Moment bounds for a ligand-bridged chain of ions of spin 1/2, 3/2 and 1/2, with a hole

The cluster has seven orbitals and eight electrons, with model parameters in eV:
- ions A and C: orbital d₁ at ε = −4; U = 8
- ligands L and M: orbital p at ε = −3; U = 3
- ion B: orbitals d₁, d₂ and d₃ at ε = −16; U = 8, J = 1
Each atom has Σ εᵢnᵢ + U Σ nᵢ↑nᵢ↓, plus Kanamori's (U − 5J/2)nᵢnⱼ − 2J Sᵢ·Sⱼ + J(c†ᵢ↑c†ᵢ↓cⱼ↓cⱼ↑ + h.c.) for each pair of its orbitals. The hopping −t Σσ (c†ᵢσ cⱼσ + h.c.) has t = 1 for A(d₁)–L(p), B(d₁)–L(p), B(d₁)–M(p) and C(d₁)–M(p).

E(S) is this finite model's lowest energy with total spin S, measured from −47 eV, the rounded minimum without hopping. Do high-degree operators on single atoms or bilinears between atoms give the better lower bound?

Bounds are rounded outwards (lower ones down, upper ones up). Gaps and percentages come from the printed numbers, and those marked ≤ are rounded up.

Writing n(s) for n electrons with spin s, the interacting atoms have these lowest energies at and near their fillings:
- A and C: 0(0) at 0; 1(1/2) at −4; 2(0) at 0
- L and M: 0(0) at 0; 1(1/2) at −3; 2(0) at −3
- B: 2(0) at −25; 2(1) at −27; 3(1/2) at −30; 3(3/2) at −33; 4(0) at −27; 4(1) at −29

Without hopping, a lowest state has 1(1/2) on A, 1(1/2) on L, 3(3/2) on B, 2(0) on M and 1(1/2) on C, at −4 − 3 − 33 − 3 − 4. With it, numerical eigenvectors give E(0) ≤ −1.1779, E(1) ≤ −1.5602, E(2) ≤ −1.5249 and E(3) ≤ −0.6457. For certified lower bounds we minimize ⟨H⟩ over symmetric moments that make ⟨X†Y⟩ positive semidefinite for X and Y in one list for the whole cluster, in a state annihilated by Σnᵢ − 8, by the total Sᶻ − S and S⁺, and by operators that lead to an impossible sector. The list always has 1, c, c† and the bilinears within each atom.

One route adds the bilinears between atoms, which gives the D, Q and G conditions. The other makes each interacting atom's density matrix positive, and adds the spin-½ parts of its cubic operators c†cc and quintic ones c†c†ccc, with adjoints, in which just one orbital, a hopping one, appears an odd number of times. For example, with B's orbitals numbered in order, the commutator of c₁↑ with that atom's energy is −16c₁↑ + 8n₁↓c₁↑ + 5n₂↑c₁↑ + 6n₂↓c₁↑ − S⁻₂c₁↓ + c†₁↓c₂↓c₂↑ + 5n₃↑c₁↑ + 6n₃↓c₁↑ − S⁻₃c₁↓ + c†₁↓c₃↓c₃↑. Spin dressing adds Sᶻc↑ + S⁻c↓, with an ion's spin and another atom's hopping electron.

constraints | moments for each S | seconds | E(0) ≥ | E(1) ≥ | E(2) ≥ | gap/|E(1)|
atomic density matrices | 63, 119, 119 | 0.4 | −4.772 | −4.505 | −3.825 | 189%
those + cubic | 91, 175, 175 | 0.7 | −2.290 | −2.259 | −1.980 | 45%
those + cubic + quintic | 131, 255, 255 | 1.5 | −2.279 | −2.254 | −1.974 | 44%
DQG | 138, 319, 319 | 0.9 | −1.329 | −1.720 | −1.5255 | 10%
DQG + atomic density matrices | 157, 357, 357 | 2.4 | −1.324 | −1.716 | −1.5255 | 10%
both routes | 209, 461, 461 | 2.9 | −1.2454 | −1.691 | −1.5250 | 8.4%
both + spin dressing | 330, 728, 728 | 6.9 | −1.2043 | −1.6243 | −1.5250 | 4.1%

For the triplet, which hopping takes down to −1.56 eV, the atomic route leaves 4.3 times the gap that DQG does. The trial states put the quintet 35.3 meV above the triplet, and the table proves at least 35.2 meV. These are some uncertified optimal moments for S = 1, each rounded on its own, where a hop is Σσ (c†c + h.c.).

mean of | first row | with cubic | DQG | last row | trial state, symmetrized
electrons in A(d₁) | 1.000 | 1.036 | 1.017 | 1.011 | 1.008
electrons in L(p) | 1.500 | 1.422 | 1.449 | 1.459 | 1.463
electrons in B(d₁) | 1.000 | 1.084 | 1.065 | 1.060 | 1.058
electrons in B(d₂) | 1.000 | 1.000 | 1.002 | 1.000 | 1.000
spin squared on A | 0.750 | 0.683 | 0.695 | 0.692 | 0.694
spin squared on B | 3.682 | 3.509 | 3.471 | 3.479 | 3.502
hop A(d₁)–L(p) | 1.247 | 1.072 | 0.764 | 0.776 | 0.768
hop L(p)–B(d₁) | 1.039 | 0.719 | 0.716 | 0.698 | 0.666
spin product of A and B | −0.613 | −0.454 | −0.374 | −0.381 | −0.324

Scaling every hopping changes the comparison as follows.

S | factor | E(S) ≤ | with cubic | gap | DQG | gap
0 | 0.25 | −0.0760 | −0.192 | 153% | −0.0951 | 25%
0 | 0.5 | −0.3025 | −0.705 | 133% | −0.3659 | 21%
0 | 2 | −4.1601 | −6.355 | 53% | −4.393 | 5.6%
0 | 4 | −12.5435 | −15.698 | 25% | −12.897 | 2.8%
1 | 0.25 | −0.1061 | −0.1904 | 79% | −0.1294 | 22%
1 | 0.5 | −0.4169 | −0.697 | 67% | −0.4929 | 18%
1 | 2 | −5.1990 | −6.292 | 21% | −5.361 | 3.1%
1 | 4 | −14.6926 | −15.589 | 6.1% | −14.7754 | 0.56%
2 | 0.25 | −0.10625 | −0.1807 | 70% | −0.10654 | 0.27%
2 | 0.5 | −0.41514 | −0.644 | 55% | −0.41576 | 0.15%
2 | 2 | −4.84529 | −5.386 | 11% | −4.84541 | ≤0.01%
2 | 4 | −12.90833 | −13.355 | 3.5% | −12.90834 | ≤0.01%